A ground-state bootstrap for a spin-½ chain of period two with XXZ and X terms

Each cell n ∈ ℤ has two spins ½, with Pauli matrices (Xₙ, Yₙ, Zₙ) and (X′ₙ, Y′ₙ, Z′ₙ), and

H = Σₙ [XₙX′ₙZₙ₊₁ − Xₙ].

Without a trial state, bound ⟨Xₙ⟩ and the energy per cell, e, in every translation-invariant ground state.

Bounds are rounded outwards (lower ones down, upper ones up). Widths and percentages come from the printed bounds.

A ground state is stationary and no local operator A can lower its energy, so ⟨[H, A]⟩ = 0 and ⟨A†[H, A]⟩ ≥ 0. For example,

[H, Xₙ] = 2i(Xₙ₋₁X′ₙ₋₁Yₙ),
[H, Zₙ] = 2i(Yₙ − YₙX′ₙZₙ₊₁),
[H, X′ₙ] = 0,
[H, Z′ₙ] = 2i(−XₙY′ₙZₙ₊₁).

A semidefinite program over locally translation-invariant density matrices on five spins (ordered 1, 1′, 2, …) gives only ⟨Xₙ⟩ ≥ −1. Each line adds one equation, or the real part of one inequality, rescaled and with its strings translated to the origin. It was picked for its gain and brevity, from up to 12 violated ones tried at that step. Its value at the previous optimum and the program's new bound follow. Any last steps that gained almost nothing are left out.
- A = Y₁Z′₁ + iZ₁Z′₁: ⟨2X₁ − X₁X′₁Z₂⟩ ≥ 2 (was −2.00), and now ⟨Xₙ⟩ ≥ 0.691.
- A = X₁X′₁Y₂: ⟨X₁ + X₁X′₁Z₂ − X₁X′₁Y₂X′₂Y₃ − X₁X′₁Z₂X′₂Z₃⟩ = 0 (was −0.40), and now ⟨Xₙ⟩ ≥ 0.727.

Starting afresh from ⟨Xₙ⟩ ≤ 1:
- A = X′₁Y₂X₃: ⟨X′₁Z₂X₃ + X₁X₂X₃⟩ = 0 (was 1.00), and now ⟨Xₙ⟩ ≤ 0.834.

Starting afresh from e ≤ 1.344:
- A = Y₁Z′₁ + iZ₁Z′₁: ⟨2X₁ − X₁X′₁Z₂⟩ ≥ 2 (was −2.16), and now e ≤ −0.999.
- A = Y₂ + 2iX′₁X₂: ⟨X₁ + 2X₁X′₁Z₂⟩ ≤ 0 (was 1.00), and now e ≤ −1.199.

The state may be averaged over complex conjugation and over the Pauli strings that commute with H, which settles many equations. With the remaining ones that fit the window (for single strings A within it), and the inequalities of all A on k adjacent spins, the bounds are as follows. Widths are those of e, relative to the estimate |e| ≈ 1.3373 from the trial state below.

spins | k | equations | ⟨Xₙ⟩ | e | width / |e| | time
3 | 1 | 0 | −0.597 to 1 | −1.415 to 0.001 | 106% | 0.06 s
4 | 1 | 0 | −0.597 to 1 | −1.415 to 0.001 | 106% | 0.07 s
5 | 3 | 4 | 0.806 to 0.834 | −1.339 to −1.309 | 2.2% | 0.2 s
6 | 3 | 4 | 0.806 to 0.834 | −1.339 to −1.309 | 2.2% | 0.2 s
7 | 4 | 14 | 0.8181 to 0.8251 | −1.33813 to −1.3341 | 0.30% | 0.8 s

A matrix-product state of bond dimension 16 has ⟨Xₙ⟩ = 0.8243 and proves e ≤ −1.3373. On seven spins:

conditions | ⟨Xₙ⟩
equations only | −0.826 to 0.8251
equations, k = 1 | −0.216 to 0.8251
equations, k = 2 | 0.770 to 0.8251
equations, k = 3 | 0.811 to 0.8251
equations, k = 4 | 0.8181 to 0.8251
e ≤ −1.3373 only | 0.805 to 0.838
equations, k = 4, e ≤ −1.3373 | 0.8204 to 0.8246

The interval from commutators, of width 0.0070, is 4.7 times narrower than the one from the trial energy, of width 0.033. On seven spins positivity alone gives e ≥ −1.33813, and commutators add nothing to these digits. Without a trial state, the best bounds are 0.8181 ≤ ⟨Xₙ⟩ ≤ 0.8251 and −1.33813 ≤ e ≤ −1.3341. They come from the first table's row for seven spins. The programs' certificates are not printed.